Where are the electrons of Fr²⁶⁺?

The francium ion Fr²⁶⁺ has 61 electrons and a fixed nucleus, with H = Σᵢ(−½∇ᵢ² − 87/rᵢ) + W (continuum, nonrelativistic, atomic units), where W sums 1/rᵢⱼ over 1830 pairs. Let n count the electrons within R of the nucleus. Bound ⟨n⟩ in an exact ground state, of energy E, for R = 0.023, 0.08, 0.21, 0.39 and 0.75 bohr.

Bounds are rounded outwards (lower ones down, upper ones up). The gap and percentages come from the printed numbers.

The Hartree–Fock determinant [Kr] 4d¹⁰ 4f¹⁴ 5s ²S gives E ≤ −22198. So for any number t, a lower bound L on H + tn gives, in the ground state, t⟨n⟩ ≥ L − E ≥ L + 22198. Smearing the 61 electrons to Gaussians of width s lowers their repulsion, and their difference from a screening charge (charges q shaped like exp(−r²/a²)) has a positive Coulomb energy. Dropping that square gives Onsager's inequality W ≥ Σᵢu(rᵢ) − D, with u(r) = maxₛ[Σq erf(r/√(a² + s²))/r − 1/(√(2π)s)] and D = ΣΣqq′/√(π(a² + a′²)). That leaves independent electrons, whose lowest levels we add up. At t = 0, (q, a) = (1.7, 0.017), (6.5, 0.049), (16.5, 0.13), (35.9, 0.33) gives D ≤ 7040.40 (the unrounded sum of self-energies near 67.8, 344, 835, 1558 and cross terms near 240, 241, 208, 871, 789, 1884). At a few radii, with one term for each Gaussian and the smeared electron's self-energy last, adding the terms as rounded:

r | best s | u(r) | screened charge 87 − ru
0.01 | 0.012 | 86 + 144 + 142 + 123 − 33 = 462 | 82.4
0.03 | 0.017 | 52 + 127 + 140 + 122 − 23 = 418 | 74.5
0.1 | 0.037 | 17.0 + 63.6 + 116.3 + 118.4 − 10.8 = 304.5 | 56.6
0.3 | 0.088 | 5.7 + 21.7 + 54.6 + 94.0 − 4.5 = 171.5 | 35.6
1 | 0.38 | 1.70 + 6.50 + 16.49 + 35.72 − 1.05 = 59.36 | 27.6

Lower bounds on the filled levels of −½∇² − 87/r + u are 1s² −3339.49, 2s² −597.68, 2p⁶ −579.63, 3s² −167.43, 3p⁶ −158.42, 3d¹⁰ −141.24, 4s² −59.41, 4p⁶ −55.23, 4d¹⁰ −47.35, 4f¹⁴ −36.40, 5s −29.09, so E ≥ −15512.29 − 7040.40 ≥ −22553. That gap, 355 or 1.6% of the upper bound's size, gets divided by t, so t can't be small, while a large t distorts the atom.

The term tn is a barrier of radius R for t > 0, which bounds the count from below, and a well for t < 0, which bounds it from above. The screening is refitted each time. The table has the best t tried from a round series, and, if that gives information, a smaller and a larger one.

R | t | L | count
0.023 | 700 | −21219 | ≥ 1.3
0.023 | 1500 | −19844 | ≥ 1.5
0.023 | 3000 | −17775 | ≥ 1.4
0.023 | −700 | −24020 | ≤ 2.7
0.023 | −1500 | −25885 | ≤ 2.5
0.023 | −3000 | −30158 | ≤ 2.7
0.08 | 150 | −21104 | ≥ 7.2
0.08 | 300 | −19794 | ≥ 8.0
0.08 | 700 | −17176 | ≥ 7.1
0.08 | −150 | −24156 | ≤ 13.1
0.08 | −300 | −25943 | ≤ 12.5
0.08 | −700 | −31748 | ≤ 13.7
0.21 | 50 | −21210 | ≥ 19.7
0.21 | 100 | −19985 | ≥ 22.1
0.21 | 200 | −18061 | ≥ 20.6
0.21 | −50 | −24024 | ≤ 36.6
0.21 | −100 | −25667 | ≤ 34.7
0.21 | −200 | −29486 | ≤ 36.5
0.39 | 20 | −21676 | ≥ 26.1
0.39 | 50 | −20557 | ≥ 32.8
0.39 | 100 | −18986 | ≥ 32.1
0.39 | −50 | −25123 | ≤ 58.5
0.39 | −100 | −27948 | ≤ 57.5
0.39 | −200 | −33849 | ≤ 58.3
0.75 | 20 | −21371 | ≥ 41.3
0.75 | 50 | −19902 | ≥ 45.9
0.75 | 100 | −18207 | ≥ 39.9
0.75 | −700 | −65218 | ≤ 61.5 (no information)

For the barrier of height 1500 and radius 0.023, (q, a) = (1.5, 0.019), (6.5, 0.054), (16, 0.13), (36.5, 0.33) gives D ≤ 6832.94 and, per electron, the lower bounds 1s² −2321.80, 2p⁶ −538.99, 2s² −518.40, 3s² −151.18, 3p⁶ −148.96, 3d¹⁰ −144.18, 4s² −55.25, 4p⁶ −52.85, 4d¹⁰ −48.20, 4f¹⁴ −37.19, 5s −27.79, so H + tn ≥ −13010.31 − 6832.94 ≥ −19844. Hence ⟨n⟩ ≥ (−19844 + 22198)/1500 ≥ 1.5.

For the well of depth 1500 and radius 0.023, (q, a) = (2, 0.016), (5.6, 0.042), (16.8, 0.12), (36.3, 0.33) gives D ≤ 7255.42 and, per electron, the lower bounds 1s² −4510.89, 2p⁶ −666.98, 2s² −650.80, 3s² −178.39, 3p⁶ −178.22, 3d¹⁰ −138.81, 4s² −62.31, 4p⁶ −60.44, 4d¹⁰ −46.82, 4f¹⁴ −36.04, 5s −29.93, so H + tn ≥ −18629.41 − 7255.42 ≥ −25885. Hence ⟨n⟩ ≤ (−25885 + 22198)/(−1500) ≤ 2.5.

Taking the best rows, and that the count lies between 0 and 61:

R | subshells with ⟨r⟩ < R | determinant's count | certified count | enclosed charge 87 − ⟨n⟩
0.023 | 1s | 2.0 | 1.5 to 2.5 | 84.5 to 85.5
0.08 | 1s 2s 2p | 10.0 | 8.0 to 12.5 | 74.5 to 79.0
0.21 | 1s 2s 2p 3s 3p 3d | 27.7 | 22.1 to 34.7 | 52.3 to 64.9
0.39 | 1s 2s 2p 3s 3p 3d 4s 4p 4d 4f | 45.8 | 32.8 to 57.5 | 29.5 to 54.2
0.75 | 1s 2s 2p 3s 3p 3d 4s 4p 4d 4f | 60.0 | 45.9 to 61.0 | 26.0 to 41.1

The intervals span 50%, 45%, 45%, 54% and 25% of the determinant's counts. On average at most 15.1 electrons lie beyond 0.75 bohr.